The three lowest ¹D° levels of Be²⁺, with the repulsion screened at κ = 0.8

Two electrons move in continuous space around a fixed nucleus of charge 4. In atomic units,
H = p₁²/2 + p₂²/2 − 4/r₁ − 4/r₂ + exp(−0.8r₁₂)/r₁₂.
The ¹D° sector has L = 2, odd parity and symmetry in the positions of 1 and 2. It has no s orbitals, so its continuum starts at E∞ = −2, the 2p energy of Be³⁺. Enclose its lowest levels E₁ ≤ E₂ ≤ E₃, relative to the binding energies Bₖ = E∞ − Eₖ, taking the bound on E₄ from a homotopy.

Bounds and the final ranges are rounded outwards (lower ends down, upper ends up), but Ritz values along the path to the nearest. Gaps, shortfalls and margins come from the printed numbers, unless stated otherwise.

The start. Dropping exp(−0.8r₁₂)/r₁₂ leaves the hydrogenic H(0), whose lowest ¹D° levels are at least −2.8889 (2p3d), −2.5000 (2p4d), −2.3200 (2p5d), −2.2223 (2p6d), −2.1633 (2p7d), −2.1250 (2p8d), −2.0988 (2p9d), −2.0800 (2p10d), −2.0662 (2p11d) and −2.0556 (2p12d).

The homotopy. H(t) = H(0) + t × exp(−0.8r₁₂)/r₁₂ increases with t, so a lower bound on a level holds for all later t. Each step picks a t at which level j is still under the known bound ρ on level j + 1, and bounds level j by Temple's inequality, Eⱼ ≥ ⟨H⟩ − σ²/(ρ − ⟨H⟩), for a function of 170 terms with variance σ². It starts from H(0)'s level 5, and rounds each bound down:
t | known | ⟨H(t)⟩ | σ² | new
1 | E₅ ≥ −2.1633 | −2.21747 | 4.49e-7 | E₄ ≥ −2.2175
So the index falls from 5 to 4, and that level's Ritz value at t = 1 is −2.2175.

The lowest Ritz values along the path, in the homotopy's space of 170 terms:
t | E₁ | E₂ | E₃ | E₄
0 | −2.8889 | −2.5000 | −2.3200 | −2.2222
0.25 | −2.8750 | −2.4954 | −2.3178 | −2.2210
0.5 | −2.8615 | −2.4908 | −2.3157 | −2.2198
0.75 | −2.8486 | −2.4864 | −2.3136 | −2.2186
1 | −2.8361 | −2.4821 | −2.3115 | −2.2175

Temple and Lehmann. Take the bound on E₄ as ρ = −2.2175. No level lies between E₃ and ρ, so (H − E₃)(H + 2.2175) ≥ 0. Any ψ with ⟨H⟩ < −2.2175 and variance σ² then gives E₃ ≥ ⟨H⟩ − σ²/(−2.2175 − ⟨H⟩). Temple's bound uses the third Rayleigh–Ritz function, and Lehmann's the function that maximizes the right-hand side, among
ψ = [Aw₂P(Ω) + Aw₁P(Ω − 2)] exp(−2r₁ − 0.78r₂) + Aw₂P(Ω − 2) exp(−3r₁ − 3r₂) + (1 ↔ 2),
where wⱼ = xⱼ + iyⱼ, A = w₁z₂ − z₁w₂, and each P(n) is any polynomial of degree n in r₁, r₂, r₁₂ (absent for n < 0). The table gives the Ritz upper bound, that function's variance, the two lower bounds, and the gap from Lehmann to Ritz.
Ω | terms | Ritz | σ² | Temple | Lehmann | gap/B₃ | seconds
1 | 4 | −1.31 | 0.710 | – | – | – | 0.03
2 | 12 | −2.3113 | 8.68e-4 | −2.3206 | −2.3173 | 0.019 | 0.09
3 | 28 | −2.31147 | 3.35e-4 | −2.3151 | −2.3129 | 0.0046 | 0.2
4 | 55 | −2.311528 | 6.20e-5 | −2.31219 | −2.31186 | 0.0011 | 0.3
5 | 96 | −2.311534 | 8.98e-6 | −2.311630 | −2.311577 | 1.4e-4 | 1
6 | 154 | −2.3115350 | 1.10e-6 | −2.311547 | −2.3115410 | 1.9e-5 | 2
Up to Ω = 1 the Ritz value exceeds −2.2175, so no lower bound is given. Interval arithmetic certifies −2.3115410 ≤ E₃ ≤ −2.3115350, and the upper bound gives the scale B₃ ≈ 0.3115.

A certificate of 10 terms:
ψ = (1 − 0.497r₂ + 0.0172r₁₂ + 0.0472r₂² − 0.00584r₂r₁₂ + 0.00132r₂³ + 0.000223r₂r₁₂²) Aw₂ exp(−2r₁ − 0.78r₂) + (−0.695r₂ − 0.369r₁ + 0.437r₁₂) Aw₂ exp(−3r₁ − 3r₂) + (1 ↔ 2)
has ⟨H⟩ ≈ −2.31122 and σ² ≈ 2.15e-4. Subtracting 2.15e-4/0.09372 gives E₃ ≥ −2.3136, which is 0.0066 B₃ short of the upper bound. Refitting without each term in turn, with unrounded coefficients, multiplies the shortfall by 10, 6.2, 1.5, 2.2, 1.4, 1.3, 1.3, 1.6, 1.2, 1.5.

What mattered for E₃. With the space at Ω = 5 restricted in one way at a time, the unrounded bounds lie this far from the unrounded Ritz value at Ω = 6, in units of B₃:
restriction | terms | Ritz above | Lehmann below
full space | 96 | 2.2e-6 | 1.3e-4
without exp(−3r₁ − 3r₂) | 76 | 4.2e-5 | 8.3e-4
no r₁₂ in P | 41 | 2.1e-4 | 0.0016
even powers of r₁₂ in P | 60 | 4.4e-5 | 0.0013
P linear in r₁₂ | 68 | 8.6e-6 | 5.3e-4
P quadratic in r₁₂ | 84 | 2.6e-6 | 1.7e-4
only the factor Aw₂ | 76 | 3.4e-6 | 2.0e-4

Level 2. The lower bound on E₃, rounded down, now serves as ρ = −2.312, with
ψ = [Aw₂P(Ω) + Aw₁P(Ω − 2)] exp(−2r₁ − 1.3r₂) + Aw₂P(Ω − 2) exp(−3r₁ − 3r₂) + (1 ↔ 2).
Ω | terms | Ritz | σ² | Temple | Lehmann | gap/B₂ | seconds
1 | 4 | −2.349 | 0.117 | −5.6 | −2.84 | 1.0 | 0.02
2 | 12 | −2.470 | 0.0180 | −2.59 | −2.502 | 0.066 | 0.06
3 | 28 | −2.4814 | 0.00197 | −2.494 | −2.4827 | 0.0027 | 0.1
4 | 55 | −2.482115 | 1.435e-4 | −2.48296 | −2.482191 | 1.6e-4 | 0.3
5 | 96 | −2.4821474 | 5.30e-6 | −2.482179 | −2.4821514 | 8.3e-6 | 0.7
6 | 154 | −2.48214830 | 2.45e-7 | −2.4821498 | −2.48214869 | 8.1e-7 | 1
At Ω = 2, by the unrounded values, Lehmann gives up about 0.0062 in ⟨H⟩ to cut σ² from 0.0180 to 0.00563. So −2.48214869 ≤ E₂ ≤ −2.48214830, and the upper bound gives the scale B₂ ≈ 0.4821.

A certificate of 9 terms:
ψ = (1 − 0.17r₂ + 0.096r₁₂ + 0.062r₂² − 0.017r₁₂² − 0.036r₂³ − 0.0092r₂²r₁₂ + 0.0058r₂r₁₂²) Aw₂ exp(−2r₁ − 1.3r₂) + (−0.19) Aw₂ exp(−3r₁ − 3r₂) + (1 ↔ 2)
has ⟨H⟩ ≈ −2.47890 and σ² ≈ 8.04e-4. Subtracting 8.04e-4/0.1669 gives E₂ ≥ −2.4838, which is 0.0034 B₂ short of the upper bound. Refitted without each term in turn, the shortfall grows by factors of 36, 1.9, 2.8, 1.6, 1.5, 9.6, 1.5, 1.4, 1.2.

Where the slack in E₂ is. By quadrature, each range of the larger distance holds these shares of the Ritz function's probability and variance:
max(r₁, r₂) | probability at Ω = 5 | σ² at Ω = 2 | σ² at Ω = 5
below 0.5 | < 0.1% | 8.6% | 28.6%
0.5 to 2 | 9.2% | 59.7% | 40.4%
2 to 6 | 50.1% | 24.3% | 18.1%
6 to 10 | 39.6% | 7.2% | 8.6%
above 10 | 1.1% | 0.2% | 4.3%

Level 1. The lower bound on E₂, rounded down, now serves as ρ = −2.483, with
ψ = [Aw₂P(Ω) + Aw₁P(Ω − 2)] exp(−2r₁ − 1.3r₂) + Aw₂P(Ω − 2) exp(−3r₁ − 3r₂) + (1 ↔ 2).
Ω | terms | Ritz | σ² | Temple | Lehmann | gap/B₁ | seconds
0 | 1 | −2.834 | 0.00393 | −2.846 | −2.846 | 0.014 | 0.01
1 | 4 | −2.83586 | 9.79e-4 | −2.8387 | −2.8384 | 0.0030 | 0.02
2 | 12 | −2.836068 | 1.90e-4 | −2.83661 | −2.83651 | 5.3e-4 | 0.07
3 | 28 | −2.836093 | 3.39e-5 | −2.836190 | −2.836167 | 8.9e-5 | 0.2
4 | 55 | −2.8360966 | 5.83e-6 | −2.836114 | −2.836110 | 1.6e-5 | 0.4
5 | 96 | −2.83609709 | 8.23e-7 | −2.8360995 | −2.8360989 | 2.2e-6 | 0.9
So −2.8360989 ≤ E₁ ≤ −2.83609709, and the upper bound gives the scale B₁ ≈ 0.8361.

A certificate of 8 terms:
ψ = (1 + 0.043r₂ + 0.12r₁₂ − 0.0097r₁r₂ + 0.0093r₁r₁₂ − 0.025r₁₂² + 0.0016r₁₂³) Aw₂ exp(−2r₁ − 1.3r₂) + (−0.027) Aw₁ exp(−2r₁ − 1.3r₂) + (1 ↔ 2)
has ⟨H⟩ ≈ −2.836027 and σ² ≈ 1.01e-4. Subtracting 1.01e-4/0.353027 gives E₁ ≥ −2.83632, which is 2.7e-4 B₁ short of the upper bound. Refitted without each term in turn, the shortfall grows by factors of 110, 2.4, 12, 1.7, 1.7, 4.8, 2.3, 1.9.

Uncertified moments of three trial functions for E₁, where a cusp is the mean logarithmic slope of ψ/A at contact:
function | Ritz, Ω = 2 | Lehmann, Ω = 2 | Ritz, Ω = 5
⟨r₁⟩ = ⟨r₂⟩ | 2.023 | 2.045 | 2.023
⟨r₁₂⟩ | 3.193 | 3.230 | 3.192
⟨1/r₁₂⟩ | 0.3543 | 0.3507 | 0.3543
cusp in r₁ (Kato's value: −2) | −1.997 | −1.999 | −1.999

What the starting level buys:
start at t = 0 | steps in t | E₄ ≥ | margin over E₃'s upper bound, in B₃
E₄ ≥ −2.2223 | none | −2.2223 | 0.29
E₅ ≥ −2.1633 | 1 | −2.2175 | 0.30
E₆ ≥ −2.125 | 1, 1 | −2.2175 | 0.30
E₇ ≥ −2.0988 | 1, 1, 1 | −2.2175 | 0.30
E₈ ≥ −2.08 | 1, 1, 1, 1 | −2.2175 | 0.30
E₉ ≥ −2.0662 | 1, 1, 1, 1, 1 | −2.2175 | 0.30
E₁₀ ≥ −2.0556 | 1, 1, 1, 1, 1, 1 | −2.2175 | 0.30

What follows. One unit of energy is about 27.211 eV, and the approximate values come from the lower ends. The last 2 columns show how far each lower bound falls short of the best upper one, divided by that level's scale.
k | Bₖ | ≈ Bₖ in eV | H(0) | Lehmann
1 | 0.83609709 to 0.83609890 | 22.8 | 0.063 | 2.2e-6
2 | 0.48214830 to 0.48214869 | 13.1 | 0.037 | 8.1e-7
3 | 0.3115350 to 0.3115410 | 8.48 | 0.027 | 1.9e-5
The fourth ¹D° level is bound by at most 0.22.